Closed walks for free fermions on an infinite zigzag ladder

Each site has one fermion mode, and the number of particles is free. H is the sum of h over all shifts of the site numbers by multiples of 2. Enclose the ground-state energy per cell, e₀, for
  (a) h = (−c₁†c₂ − c₁†c₃ − c₂†c₃ − c₂†c₄ + h.c.)
  (b) h = (−2c₁†c₂ − 2c₁†c₃ − c₂†c₃ − c₂†c₄ + h.c.) + 2c₁†c₁ + 2c₂†c₂
  (c) h = (−c₁†c₂ − c₁†c₃ − c₂†c₃ − c₂†c₄ + h.c.) − c₁†c₁ + c₂†c₂
  (d) h = (−c₁†c₂ − c₁†c₃ − c₂†c₃ − c₂†c₄ + h.c.) + c₁†c₁

Bounds, including intermediate ones, are rounded outwards (lower ones down, upper ones up). Percentages come from the rounded numbers as printed.

(a) Let T be the one-particle matrix, with traces per cell. Filling its negative levels gives e₀ = (tr T − S)/2, with S = tr |T|. S is bounded through the traces of powers of T, which are sums over closed walks. Here tr T = 0. Applied to each site's unit vector, T, T² and T³ give the nonzero amplitudes (with × marking repeats)
  site 1 (and 2, in another order): {−1 ×4}, {1 ×4, 2 ×4, 4}, {−9 ×4, −6, −4 ×2, −3 ×4, −1 ×2}
Their squared norms add up to tr T² = 2·4 = 8, tr T⁴ = 2·36 = 72 and tr T⁶ = 2·430 = 860. By Hölder's inequality, √((tr T²)³/tr T⁴) ≤ S ≤ √(n tr T²) for n sites. That is √(8³/72) ≤ S ≤ √(2·8), or 2.6666 ≤ S ≤ 4.

By the rows' sums of absolute values, every level has a size x between 0 and 4. Sum over the levels a polynomial that is nonnegative there, and whose only odd power is x:
  (2x − 3)²(4 − x)(x + 7) = −4x⁴ + 139x² − 363x + 252, so S ≤ (−4·72 + 139·8 + 252·2)/363 = 1328/363 ≤ 3.6585
  (x² − 5x + 5)²(x² + 10x + 30) = x⁶ − 35x⁴ + 575x² − 1250x + 750, so S ≤ (860 − 35·72 + 575·8 + 750·2)/1250 = 3.552
  x(2x − 5)²(4 − x)(36x² + 324x + 845) = −144x⁶ + 4504x⁴ − 56325x² + 84500x, so S ≥ (144·860 − 4504·72 + 56325·8)/84500 ≥ 2.9603
Finally, e₀ = −S/2.

Hence −1.776 ≤ e₀ ≤ −1.4801, a gap of 20% of the upper bound's depth below the spectrum's mean (at 0). A grid of wavevectors gives −1.654 (uncertified).

(b) Here tr T = 4. Applied to each site's unit vector, T, T² and T³ give the nonzero amplitudes
  site 1: {−2 ×3, −1, 2}, {−6 ×2, −5, 2, 3, 4 ×2, 6, 17}, {−61 ×2, −46, −14, −8 ×2, −7, 1, 2, 14 ×2, 25, 66}
  site 2: {−2, −1 ×3, 2}, {−5, −2 ×2, 1 ×2, 2, 3, 6, 11}, {−46, −23 ×2, −14, −7, −2 ×2, −1 ×2, 1, 2, 25, 34}
So tr T² = 17 + 11 = 28, tr T⁴ = 467 + 205 = 672 and tr T⁶ = 15309 + 5215 = 20524. By Hölder's inequality, √(28³/672) ≤ S ≤ √(2·28), or 5.7154 ≤ S ≤ 7.4834.

Now x ≤ 9:
  (2x − 7)²(9 − x)(x + 16) = −4x⁴ + 723x² − 4375x + 7056, so S ≤ (−4·672 + 723·28 + 7056·2)/4375 = 7.2384
  (x² − 8x + 14)²(x² + 16x + 78) = x⁶ − 86x⁴ + 3788x² − 14336x + 15288, so S ≤ (20524 − 86·672 + 3788·28 + 15288·2)/14336 = 3549/512 ≤ 6.9317
Finally, e₀ = (4 − S)/2.

Hence −1.4659 ≤ e₀ ≤ −0.8577, a gap of 21% of the upper bound's depth below the spectrum's mean (at 2). A grid of wavevectors gives −1.368.

(c) Here tr T = 0. Applied to each site's unit vector, T, T² and T³ give the nonzero amplitudes
  site 1: {−1 ×5}, {1 ×2, 2 ×4, 3 ×2, 5}, {−15, −13 ×2, −10 ×2, −6 ×2, −4 ×2, −3 ×2, −1 ×2}
  site 2: {−1 ×4, 1}, {−1 ×2, 1 ×2, 2 ×4, 5}, {−11 ×2, −10 ×2, −4 ×2, −3 ×2, −1 ×2, 3}
So tr T² = 5 + 5 = 10, tr T⁴ = 61 + 45 = 106 and tr T⁶ = 887 + 503 = 1390. By Hölder's inequality, √(10³/106) ≤ S ≤ √(2·10), or 3.0714 ≤ S ≤ 4.4722.

Now x ≤ 5:
  (x − 2)²(5 − x)(x + 9) = −x⁴ + 57x² − 196x + 180, so S ≤ (−106 + 57·10 + 180·2)/196 = 206/49 ≤ 4.2041
  (x² − 5x + 5)²(x² + 10x + 30) = x⁶ − 35x⁴ + 575x² − 1250x + 750, so S ≤ (1390 − 35·106 + 575·10 + 750·2)/1250 = 3.944
  x(x − 3)²(5 − x)(11x² + 121x + 384) = −11x⁶ + 518x⁴ − 9531x² + 17280x, so S ≥ (11·1390 − 518·106 + 9531·10)/17280 = 1547/480 ≥ 3.2229
Finally, e₀ = −S/2.

Hence −1.972 ≤ e₀ ≤ −1.6114, a gap of 22% of the upper bound's depth below the spectrum's mean (at 0). A grid of wavevectors gives −1.857.

(d) Here tr T = 1. Applied to each site's unit vector, T, T² and T³ give the nonzero amplitudes
  site 1: {−1 ×4, 1}, {−1 ×2, 1 ×4, 2 ×2, 5}, {−10 ×2, −7 ×2, −3 ×2, −1 ×4, 5}
  site 2: {−1 ×4}, {1 ×6, 2 ×2, 4}, {−8 ×2, −7 ×2, −4, −3 ×4, −1 ×4}
So tr T² = 5 + 4 = 9, tr T⁴ = 39 + 30 = 69 and tr T⁶ = 345 + 282 = 627. By Hölder's inequality, √(9³/69) ≤ S ≤ √(2·9), or 3.2504 ≤ S ≤ 4.2427.

Now x ≤ 5:
  (x − 2)²(5 − x)(x + 9) = −x⁴ + 57x² − 196x + 180, so S ≤ (−69 + 57·9 + 180·2)/196 = 201/49 ≤ 4.1021
  (x² − 4x + 3)²(x² + 8x + 19) = x⁶ − 23x⁴ + 235x² − 384x + 171, so S ≤ (627 − 23·69 + 235·9 + 171·2)/384 = 499/128 ≤ 3.8985
  x(2x − 5)²(5 − x)(8x² + 80x + 225) = −32x⁶ + 1300x⁴ − 18125x² + 28125x, so S ≥ (32·627 − 1300·69 + 18125·9)/28125 ≥ 3.3240
Finally, e₀ = (1 − S)/2.

Hence −1.4493 ≤ e₀ ≤ −1.1620, a gap of 17% of the upper bound's depth below the spectrum's mean (at 1/2). A grid of wavevectors gives −1.381.